Two spinless fermions in a double well, in one dimension

Two spinless fermions (ħ = m = 1) move in the continuum on the whole line, in the potential v(x) = −2/cosh²(x + 1.5) − 2.5/cosh²(x − 1.5). They have the Gaussian repulsion w(r) = 0.5 exp(−4r²). E is the lowest level, and E′ the second level.

Bounds, including those on v and orbital energies, are rounded outwards (lower ones down, upper ones up). Gaps come from the printed numbers.

Cutting the line at ±24 with Neumann conditions can only lower E, and v ≥ −0.001 outside. With one or two particles out there, their repulsion dropped and the rest bounded as below, the energy is at least −1.657 − 0.001 = −1.658 or −2 × 0.001 = −0.002. So a lower bound for |x| < 24 holds on the whole line, up to −1.658.

Inside the cuts, orbitals 1 to 4 have energies of at least −1.65635, −1.26308, −0.41402, −0.04856. Dropping w gives E ≥ −1.65635 − 1.26308 = −2.91943.

A preliminary trial state gives E ≤ −2.91. Bazley's inequality w ≥ P[P(w + c)⁻¹P]⁻¹P − c holds for any projection P and shift c > 0. If P keeps the orbital products with energy under the cutoff −2.91 + c, all others stay at or above −2.91, and a finite matrix gives the bound. For the orbitals (1,2) alone, ⟨w⟩ ≈ 0.0168 − 0.0153 ≈ 0.0015 would become 1/0.9987 − 1 ≈ 0.0013 at c = 1. The cutoff −1.91 keeps (1,2) and (1,3), where 1/(w + 1) ≈ [[0.999, −0.003], [−0.003, 0.987]]. From unrounded entries and orbital energies, H becomes [[−2.918, 0.003], [0.003, −2.057]], which gives −2.919. The best trial state's main configurations in the first eight orbitals have these uncertified weights.
orbitals | energy | in that matrix's lowest state | in the best trial state
(1,2) | −1.65635 − 1.26308 = −2.91943 | 1.0000 | 1.0000
all others | – | under 0.0005 | under 0.0005

Rayleigh–Ritz with walls at ±24 gives upper bounds, and gaps are relative to w's effect, 0.00144.
c | cutoff | Neumann states | lower | upper | gap | time
1 | −1.91 | 2 | −2.91817 | −2.91797 | 14% | 40 ms
2 | −0.91 | 33 | −2.91809 | −2.91797 | 8.3% | 50 ms
3 | 0.09 | 87 | −2.918051 | −2.917983 | 4.7% | 70 ms
7 | 4.09 | 823 | −2.918019 | −2.917995 | 1.7% | 0.73 s
So −2.918019 ≤ E ≤ −2.917995. Removing one particle leaves one particle in [−1.65635, −1.65634], costing 1.261645 to 1.261679.

The same method encloses the other states.
state | bound without w (inside the cuts) | main orbitals and weight | lower | upper | minus E
second level | −2.07037 | (1,3), over 99% | −2.05558 | −2.05535 | [0.862415, 0.862669]
third level | −1.70491 | (1,4), over 99% | −1.700637 | −1.700570 | [1.217358, 1.217449]

Other repulsions give:
w | E | E′ − E
0.05 exp(−4r²) | [−2.91928, −2.91927] | [0.85045, 0.85047]
0.125 exp(−4r²) | [−2.91907, −2.91905] | [0.85251, 0.85256]
0.25 exp(−4r²) | [−2.91871, −2.91869] | [0.85587, 0.85600]
0.75 exp(−4r²) | [−2.91738, −2.91729] | [0.86841, 0.86928]